Order of two Bloch levels at W in a face-centred cubic lattice with space group Fm3̄m

A particle in the infinite continuum has H = −∇² + V, with

V = −2 C₁ + 0.2 C₂
C₁ = cos x cos y cos z
C₂ = cos 4x + cos 4y + cos 4z

Lengths are in units of a/2π and energies of (2πħ/a)²/2m, for a cube of side a. Reciprocal vectors G = (h, j, l) have integer entries that are all even or all odd, and |G|² = h² + j² + l².

At Bloch vectors ±k, with k = (1, 1/2, 0), sector A is even under (x, y, z) → (−x, y, z), (−z, y, −x) and (x, −y, −z). Sector B is even under (x, −y, z) and (x, −y, −z), and odd under (−x, y, z). Bound their lowest levels, E_A and E_B, and Δ = E_B − E_A.

Bounds and percentage ranges are rounded outwards (lower limits down, upper ones up). Percentages, and bounds on Δ for this V, come from the printed numbers.

Term by term V ≥ −(2×1 + 0.2×3) = −2.6, and subdividing the cell proves V ≥ v = −1.61.

Sector A has symmetrized waves of kinetic energy 1.25, 3.25, 5.25, …, of which 15 are needed.

function | kinetic energy t | mean square
f₁ = cos x cos(y/2) + cos(y/2) cos z | 1.25 | 1/2
f₂ = cos x cos(3y/2) + cos(3y/2) cos z | 3.25 | 1/2
f₃ = cos 2x cos(y/2) cos z + cos x cos(y/2) cos 2z | 5.25 | 1/4
f₄ = cos 2x cos(3y/2) cos z + cos x cos(3y/2) cos 2z | 7.25 | 1/4
f₅ = cos x cos(5y/2) + cos(5y/2) cos z | 7.25 | 1/2
f₆ = cos 3x cos(y/2) + cos(y/2) cos 3z | 9.25 | 1/2
f₇ = cos 3x cos(3y/2) + cos(3y/2) cos 3z | 11.25 | 1/2
f₈ = cos 2x cos(5y/2) cos z + cos x cos(5y/2) cos 2z | 11.25 | 1/4
f₉ = cos x cos(7y/2) + cos(7y/2) cos z | 13.25 | 1/2
f₁₀ = cos 4x cos(y/2) cos z + cos x cos(y/2) cos 4z | 17.25 | 1/4
f₁₁ = cos 4x cos(3y/2) cos z + cos x cos(3y/2) cos 4z | 19.25 | 1/4
f₁₂ = cos x cos(9y/2) + cos(9y/2) cos z | 21.25 | 1/2
f₁₃ = cos 5x cos(y/2) + cos(y/2) cos 5z | 25.25 | 1/2
f₁₄ = cos 5x cos(3y/2) + cos(3y/2) cos 5z | 27.25 | 1/2
f₁₅ = cos x cos(11y/2) + cos(11y/2) cos z | 31.25 | 1/2

C₁f₁ = (1/4) f₁ + (1/4) f₂ + (1/4) f₃ + (1/4) f₄
C₂f₁ = (1/2) f₆ + (1/2) f₉ + f₁₀ + (1/2) f₁₂ + (1/2) f₁₃
Vf₁ = −0.5 f₁ − 0.5 f₂ − 0.5 f₃ − 0.5 f₄ + 0.1 f₆ + 0.1 f₉ + 0.2 f₁₀ + 0.1 f₁₂ + 0.1 f₁₃
C₁f₂ = (1/4) f₁ + (1/4) f₃ + (1/4) f₅ + (1/4) f₈
C₂f₂ = (1/2) f₅ + (1/2) f₇ + f₁₁ + (1/2) f₁₄ + (1/2) f₁₅
Vf₂ = −0.5 f₁ − 0.5 f₃ − 0.4 f₅ + 0.1 f₇ − 0.5 f₈ + 0.2 f₁₁ + 0.1 f₁₄ + 0.1 f₁₅

So f₁ has energy θ = 1.25 − 0.5 = 0.75, and squared couplings (after normalization) w₂ = 0.5² = 0.25, w₃ = 0.5²/2 = 0.125, w₄ = 0.5²/2 = 0.125, w₆ = 0.1² = 0.01, w₉ = 0.1² = 0.01, w₁₀ = 0.2²/2 = 0.02, w₁₂ = 0.1² = 0.01 and w₁₃ = 0.1² = 0.01. Orthogonal to f₁ and f₂, H ≥ t + v ≥ 5.25 − 1.61 = 3.64. So E = 0.567 is a lower bound if the Schur complement of H − E on f₁ and f₂ is nonnegative. Each other function lowers that by at most the product of its couplings over t + v − E, which leaves 1/2 × [[a, b], [b, c]], with
a = 0.183 − 0.125/3.073 − 0.125/5.073 − 0.01/7.073 − 0.01/11.073 − 0.02/15.073 − 0.01/19.073 − 0.01/23.073 ≥ 0.113
c = 2.683 − 0.125/3.073 − 0.16/5.073 − 0.135/9.073 − 0.02/17.073 − 0.01/25.073 − 0.01/29.073 ≥ 2.5939
|b| = |−0.5 − 0.125/3.073| ≤ 0.5407
As a > 0 and ac ≥ b², E_A ≥ 0.567. From above, f₁ + u f₂ has energy (0.75 − u + 3.25 u²)/(1 + u²), and u = 0.19 gives E_A ≤ 0.654.

Sector B starts at t = 1.25, 3.25, 5.25, …, of which 19 are needed.

function | t | mean square
g₁ = sin x cos(y/2) | 1.25 | 1/4
g₂ = sin x cos(3y/2) | 3.25 | 1/4
g₃ = sin 2x cos(y/2) cos z | 5.25 | 1/8
g₄ = sin x cos(y/2) cos 2z | 5.25 | 1/8
g₅ = sin 2x cos(3y/2) cos z | 7.25 | 1/8
g₆ = sin x cos(3y/2) cos 2z | 7.25 | 1/8
g₇ = sin 3x cos(y/2) | 9.25 | 1/4
g₈ = sin 3x cos(3y/2) | 11.25 | 1/4
g₉ = sin 3x cos(y/2) cos 2z | 13.25 | 1/8
g₁₀ = sin 2x cos(y/2) cos 3z | 13.25 | 1/8
g₁₁ = sin x cos(7y/2) | 13.25 | 1/4
g₁₂ = sin 3x cos(3y/2) cos 2z | 15.25 | 1/8
g₁₃ = sin 2x cos(7y/2) cos z | 17.25 | 1/8
g₁₄ = sin x cos(y/2) cos 4z | 17.25 | 1/8
g₁₅ = sin x cos(9y/2) | 21.25 | 1/4
g₁₆ = sin 5x cos(y/2) | 25.25 | 1/4
g₁₇ = sin 2x cos(9y/2) cos z | 25.25 | 1/8
g₁₈ = sin 2x cos(y/2) cos 5z | 29.25 | 1/8
g₁₉ = sin 6x cos(y/2) cos z | 37.25 | 1/8

C₁g₁ = (1/4) g₃ + (1/4) g₅
C₂g₁ = −(1/2) g₇ + (1/2) g₁₁ + g₁₄ + (1/2) g₁₅ + (1/2) g₁₆
Vg₁ = −0.5 g₃ − 0.5 g₅ − 0.1 g₇ + 0.1 g₁₁ + 0.2 g₁₄ + 0.1 g₁₅ + 0.1 g₁₆
C₁g₃ = (1/8) g₁ + (1/8) g₂ + (1/8) g₄ + (1/8) g₆ + (1/8) g₇ + (1/8) g₈ + (1/8) g₉ + (1/8) g₁₂
C₂g₃ = −(1/2) g₃ + (1/2) g₁₀ + (1/2) g₁₃ + (1/2) g₁₇ + (1/2) g₁₈ + (1/2) g₁₉
Vg₃ = −0.25 g₁ − 0.25 g₂ − 0.1 g₃ − 0.25 g₄ − 0.25 g₆ − 0.25 g₇ − 0.25 g₈ − 0.25 g₉ + 0.1 g₁₀ − 0.25 g₁₂ + 0.1 g₁₃ + 0.1 g₁₇ + 0.1 g₁₈ + 0.1 g₁₉

Here θ = 1.25, and w₃ = 0.5²/2 = 0.125, w₅ = 0.5²/2 = 0.125, w₇ = 0.1² = 0.01, w₁₁ = 0.1² = 0.01, w₁₄ = 0.2²/2 = 0.02, w₁₅ = 0.1² = 0.01 and w₁₆ = 0.1² = 0.01. Keeping g₁ and g₃, with E = 1.1813 below 3.25 − 1.61:
a = 0.0687 − 0.125/4.4587 − 0.01/6.4587 − 0.01/10.4587 − 0.02/14.4587 − 0.01/18.4587 − 0.01/22.4587 ≥ 0.03579
c = 1.98435 − 0.0625/0.4587 − 0.03125/2.4587 − 0.03125/4.4587 − 0.0625/6.4587 − 0.0625/8.4587 − 0.03625/10.4587 − 0.03125/12.4587 − 0.005/14.4587 − 0.005/22.4587 − 0.005/26.4587 − 0.005/34.4587 ≥ 1.80443
|b| = |−0.25 − 0.025/6.4587| ≤ 0.25388
As a > 0 and ac ≥ b², E_B ≥ 1.1813. From above, g₁ + u g₃ has energy (1.25 − 0.5 u + 2.575 u²)/(1 + 0.5 u²), and u = 0.13 gives E_B ≤ 1.2183.

So far 0.5273 ≤ Δ ≤ 0.6513, which already puts A lower. Now let P project on a sector's n functions of least kinetic energy, listed above or not. Ritz's upper bound ignores the rest. Schur's lower bound keeps the couplings to them, but lowers V to −1.61 among them. Aronszajn's lowers W = V + 1.61 ≥ 0 to WP(PWP)⁻¹PW, and also bounds the second level, which Temple's inequality needs.

sector | n | Ritz (upper) | Schur | Aronszajn | Temple | (upper − best lower)/splitting | time
A | 1 | 0.75 | 0.46 | 0.51 | 0.30 | 40% | 3 ms
A | 3 | 0.616 | 0.582 | 0.584 | 0.538 | 5.3% | 3 ms
A | 8 | 0.5929 | 0.5897 | 0.5897 | 0.5741 | 0.53% | 3 ms
A | 18 | 0.59045 | 0.58995 | 0.58995 | 0.58603 | 0.083% | 4 ms
A | 41 | 0.58998040 | 0.58998013 | 0.58998013 | 0.58997616 | 4.5×10⁻⁵% | 7 ms
B | 1 | 1.250 | 1.166 | 1.170 | 0.455 | 13% | 3 ms
B | 4 | 1.218 | 1.183 | 1.184 | 1.117 | 5.7% | 3 ms
B | 11 | 1.1934 | 1.1897 | 1.1898 | 1.1665 | 0.60% | 3 ms
B | 25 | 1.19108 | 1.19007 | 1.19008 | 1.18079 | 0.17% | 5 ms
B | 56 | 1.1901559 | 1.1901504 | 1.1901505 | 1.1900596 | 0.00090% | 10 ms

Hence 0.60017010 ≤ Δ ≤ 0.60017577, and A is lower. Among all the levels at this k (uncertified), E_A is band 1 and E_B is shared by bands 2 and 3.

First-order perturbation theory gives Δ = 0.5. Second order gives 0.75 − 0.25/2 − 0.125/4 − 0.125/6 − 0.01/8 − 0.01/12 − 0.02/16 − 0.01/20 − 0.01/24 ≈ 0.5686667 for A, which is provably too low, by about 3.6% of |Δ|. For B it gives 1.25 − 0.125/4 − 0.125/6 − 0.01/8 − 0.01/12 − 0.02/16 − 0.01/20 − 0.01/24 ≈ 1.1936667, which is provably too high, by 0.58% to 0.59% of |Δ|.

By Hellmann–Feynman, ⟨C⟩ is a level's slope in that term's amplitude. Every term has mean 0 in g₁. The means in the converged states are uncertified, and the last column is proved.

term | mean in f₁ | in state A | in state B | Δ without the term
C₁ | 1/4 | 0.40 | 0.06 | [−0.000001, 0.000001]
C₂ | 0 | −0.02 | −0.06 | [0.606, 0.607]